When does the tail 1/r⁶ + 4/r⁹ outside a hard core first bind in two dimensions, |m| = 1? Pointwise and averaged bounds

Take H = −∇² − g v(r) (ħ = 1, mass ½) in the continuum in two dimensions, with v(r) = 1/r⁶ + 4/r⁹ outside a hard core at r = 1, where the wavefunction vanishes. Bound states with |m| = 1 appear at g = g₁, g₂, …. Write the radial function at zero energy as f/r, and bound g₁ by iterating from f₀ = 1. Compare the start 1 − 1/r, and the case of |m| = 2.

Bounds are rounded outwards (lower ones down, upper ones up), and Temple's parameter ρ is rounded down. Errors and gaps come from the printed numbers.

Let h = Gf be the bounded solution of −h″ + h′/r = v f with h(1) = 0. G has a positive kernel and eigenvalues 1/gⱼ, so g₁ lies between the extremes of f/Gf for any positive f (Collatz–Wielandt). Put fₙ₊₁ = Gfₙ.

v f₀ = 1/r⁶ + 4/r⁹
f₁ = 53/504 − 1/(24r⁴) − 4/(63r⁷)
f₀/f₁ has its minimum 1/(53/504) = 504/53 ≈ 9.5094 at r = ∞, and diverges at r = 1. Indeed f₀ − (504/53)f₁ = z⁴(21 + 32z³)/53 ≥ 0, with z = 1/r.
v f₁ = 53/(504r⁶) + 53/(126r⁹) − 1/(24r¹⁰) − 29/(126r¹³) − 16/(63r¹⁶)
f₂ = 2831201/363242880 − 53/(12096r⁴) − 53/(7938r⁷) + 1/(1920r⁸) + 29/(18018r¹¹) + 1/(882r¹⁴)
f₁/f₂ has its minimum (53/504)/(2831201/363242880) = 38198160/2831201 ≈ 13.492 at r = ∞, and has its maximum, from the slopes, (11/18)/(1117/42120) = 25740/1117 ≈ 23.044 at r = 1. Then f₃ and f₄ are found in the same way, but not written out.

G is symmetric, so aᵢ₊ⱼ = ∫₁^∞ v fᵢ fⱼ dr/r depends only on i + j, and each aₖ/aₖ₊₁ is a Rayleigh quotient above g₁.
a₀ = 1/6 + 4/9 = 11/18 ≈ 0.6111111
a₁ = 53/3024 + 53/1134 − 1/240 − 29/1638 − 1/63 = 1117/42120 ≈ 0.02651947, a₀/a₁ = 25740/1117 ≈ 23.04387
a₂ ≈ 0.0016242105, a₁/a₂ = 55030122/3370373 ≈ 16.32761
a₃ ≈ 0.00010411504, a₂/a₃ ≈ 15.60015
a₄ ≈ 6.7349838×10⁻⁶, a₃/a₄ ≈ 15.45884

Temple's inequality needs a number ρ ≤ g₂. Here Tr G = ∫₁^∞ r v (1 − 1/r²) dr/2 = 53/504 ≈ 0.10516, so g₁ ≤ a₁/a₂ ≤ 16.33 gives g₂ ≥ 1/(53/504 − 1/16.33) ≥ 22.7. With ρ = 22.7, g₁ ≥ (ρaₖ₊₁ − aₖ)/(ρaₖ₊₂ − aₖ₊₁) if the numerator is positive, and k = 2 gives about 0.000739201/0.0000487691. The row for fₙ gives the extremes of fₙ₋₁/fₙ, and then Temple's lower and Rayleigh's upper bound from the unrounded moments up to a₂ₙ, each pair with its relative gap.

iterate | least ratio | greatest | gap/g₁ | Temple | Rayleigh | gap/g₁
f₁ | 9.5 | none | open | none | 16.33 | open
f₂ | 13.4 | 23.1 | 63% | 15.15 | 15.459 | 2.0%
f₃ | 14.86 | 16.33 | 9.5% | 15.404 | 15.4200 | 0.10%
f₄ | 15.27 | 15.61 | 2.2% | 15.41685 | 15.41776 | 0.0059%

A validated node count gives 15.417619 < g₁ < 15.417620, and g₂ ≈ 63.74. Measured from the middle of that interval, the last step divided the least ratio's error by 3.8 and Rayleigh's by 17. Knowing g₂ ≥ 63.7 would raise Temple's bound at f₂ to 15.4135, and cut its error from 1.7% to 0.027%.

Starting instead from f₀ = 1 − 1/r:
v f₀ = 1/r⁶ − 1/r⁷ + 4/r⁹ − 4/r¹⁰
f₁ = 67/2520 − 1/(24r⁴) + 1/(35r⁵) − 4/(63r⁷) + 1/(20r⁸)
f₀/f₁ has an interior minimum just above 13.7 at r ≈ 1.1, and has its maximum 1/(67/2520) = 2520/67 ≈ 37.612 at r = ∞. Then f₂ is found in the same way, but not written out.
a₀ = 1/6 − 2/7 + 1/8 + 4/9 − 4/5 + 4/11 = 389/27720 ≈ 0.01403319
a₁ ≈ 0.0008899436, a₀/a₁ = 27080235/1717349 ≈ 15.76863
a₂ ≈ 0.00005746038, a₁/a₂ ≈ 15.48795
So a₁/a₂ gives g₁ ≤ 15.488, an error of 0.46% instead of 5.9%, and f₁/f₂ lies between 14.83 and 16.9, a gap of 13% instead of 63%.

For |m| = 2, the radial function is f/r², −h″ + 3h′/r = v f with h(1) = 0, and aᵢ₊ⱼ = ∫₁^∞ v fᵢ fⱼ dr/r³. From f₀ = 1:
v f₀ = 1/r⁶ + 4/r⁹
f₁ = 205/2464 − 1/(32r⁴) − 4/(77r⁷)
f₀/f₁ has its minimum 1/(205/2464) = 2464/205 ≈ 12.020 at r = ∞, and diverges at r = 1. Indeed f₀ − (2464/205)f₁ = z⁴(77 + 128z³)/205 ≥ 0, with z = 1/r.
v f₁ = 205/(2464r⁶) + 205/(616r⁹) − 1/(32r¹⁰) − 109/(616r¹³) − 16/(77r¹⁶)
f₂ = 641959/136604160 − 205/(78848r⁴) − 205/(47432r⁷) + 1/(3072r⁸) + 109/(101640r¹¹) + 4/(4851r¹⁴)
f₁/f₂ has its minimum (205/2464)/(641959/136604160) = 11365200/641959 ≈ 17.704 at r = ∞, and has its maximum, from the slopes, (43/88)/(20503/1393920) = 681120/20503 ≈ 33.221 at r = 1.
a₀ = 1/8 + 4/11 = 43/88 ≈ 0.4886364
a₁ = 205/19712 + 205/6776 − 1/384 − 109/9240 − 8/693 = 20503/1393920 ≈ 0.01470888, a₀/a₁ = 681120/20503 ≈ 33.22050
a₂ ≈ 0.0006474677, a₁/a₂ = 195891520/8622917 ≈ 22.71755
a₃ ≈ 0.00003015382, a₂/a₃ ≈ 21.47216
a₄ ≈ 1.422196×10⁻⁶, a₃/a₄ ≈ 21.20230
Tr G² = 96673/39029760 ≈ 0.0024769 and g₁ ≤ a₁/a₂ ≤ 22.72 allow ρ = 43. Temple's quotient at f₂ is about 0.000649147/0.0000310006, so the moments give 20.93 ≤ g₁ ≤ 21.203, while f₁/f₂ lies between 17.7 and 33.3. These gaps are 1.3% and 74% of the node count's g₁ ≈ 21.11.